A biaxial molecular magnet of spin 7/2 in a tilted field: bounds from sums of squares

A giant spin has the anisotropy D S_z² + E′(S_x² − S_y²), with D = −1 and E′ = 0.3, so that z is its easy axis and x its hard one. The Zeeman field is (8, 0, 0.8). On the 8 states of S = 7/2, with [S_x, S_y] = iS_z,
H = 0.3 S_x² − 0.3 S_y² − S_z² − 8 S_x − 0.8 S_z.
Bound the lowest eigenvalue E.

Bounds are rounded outwards (lower ones down, upper ones up). Gaps and percentages come from the printed numbers, unless stated otherwise.

A coherent state along the unit vector n has ⟨S_x²⟩ = 10.5 n_x² + 1.75, so ⟨H⟩ = 3.15 n_x² − 3.15 n_y² − 10.5 n_z² − 28 n_x − 2.8 n_z − 1.75. At n = (√0.7296, 0, 0.52), E ≤ −27.6636. At the unrounded minimum the curvatures of ⟨H⟩/S are 3.633 and 5.747, so harmonic fluctuations would lower its −27.66369 by (√5.747 − √3.633)²/4, to −27.72402 (uncertified). With m the projection on the unrounded best n, the states m = 5/2 and 3/2 lie 4.69 and 10.2 above m = 7/2, and |⟨7/2|H|3/2⟩| ≈ 0.807. Mixing m ≥ 3/2 gives E ≤ −27.73249 and m ≥ −1/2 gives E ≤ −27.75128.

Berezin–Lieb. H is an integral over coherent-state projectors, which resolve the identity, of a function found by S_x → 4.5 n_x and S_x² → 4.5·5 n_x² − 2.25. So E is at least that function's minimum on the sphere. The function is 6.75 n_x² − 6.75 n_y² − 22.5 n_z² − 36 n_x − 3.6 n_z + 2.25. Adding 24.705 (n² − 1) and completing squares, E ≥ 2.25 − 24.705 − 18²/31.455 − 1.8²/2.205 ≥ −34.2249.

Real squares. Adding 1.14 times the Casimir S_x² + S_y² + S_z² = 15.75 gives H + 17.955 = 1.44 S_x² + 0.84 S_y² + 0.14 S_z² − 8 S_x − 0.8 S_z. Completing each square, E ≥ −17.955 − 4²/1.44 − 0.4²/0.14 ≥ −30.2090. Equality would need the sharp values S_x ≈ 2.78, S_y = 0 and S_z ≈ 2.86, against ΔS_x ΔS_y ≥ |⟨S_z⟩|/2 ≈ 1.43.

Complex squares are positive too, and bring in the commutators:
A = 1.315 S_x + 0.79 iS_y − 3.97, A†A = 1.729225 S_x² + 0.6241 S_y² − 10.4411 S_x − 1.03885 S_z + 15.7609,
B = 0.015 S_z − 0.06 iS_y − 0.005, B†B = 0.0036 S_y² + 0.000225 S_z² − 0.0009 S_x − 0.00015 S_z + 0.000025.
With 1.015 times the Casimir,
H + 15.98625 = 1.315 S_x² + 0.715 S_y² + 0.015 S_z² − 8 S_x − 0.8 S_z = A†A/1.315 + B†B/0.015 + r S_y² − 3.97²/1.315 − 0.005²/0.015,
where r = 0.715 − 0.79²/1.315 − 0.06²/0.015 ≈ 0.00040 > 0. So E ≥ −15.98625 − 3.97²/1.315 − 0.005²/0.015 ≥ −27.9734.

Diagonalization gives E ≤ −27.753224, which is about 0.0895 below the best coherent state's −27.66369. Gaps are shares of that 0.0895. The ground state's unrounded moments give ⟨A†A/1.315⟩ ≈ 0.039, ⟨B†B/0.015⟩ ≈ 0.18 and ⟨r S_y²⟩ ≈ 0.00052. The harmonic estimate is too high by 33%. The best sums of squares of polynomials of degree d in the spin give these bounds, beside the (uncertified) moments of their dual solutions. Each row has its own certificate, which isn't printed, so d = 1 can beat the rounded squares above.
d | operators | E ≥ | gap | ⟨S_x²⟩ | ⟨S_y²⟩ | ⟨S_z²⟩ | ⟨S_x⟩ | ⟨S_z⟩ | time
1 | 4 | −27.972955 | 246% | 9.23 | 0.38 | 6.14 | 3.02 | 0.46 | 20 ms
2 | 9 | −27.753230 | 0.0067% | 9.93 | 1.30 | 4.52 | 3.07 | 1.63 | 60 ms
exact | – | −27.753225 | – | 9.93 | 1.30 | 4.52 | 3.07 | 1.63 | –

For other spins, with the linear terms multiplied by S/3.5, the energy, that scale and each method's gap are below. The row S = 7/2 uses the figures above, and the others unrounded ones.
S | E ≤ | scale | Berezin–Lieb | real squares | d = 1 | d = 2
7/2 | −27.7532 | 0.0895 | 7231% | 2744% | 246% | 0.0067%
7 | −107.5734 | 0.0923 | 13014% | 5654% | 11% | 0.018%
14 | −424.1642 | 0.115 | 20009% | 9313% | 3.9% | ≤0.01%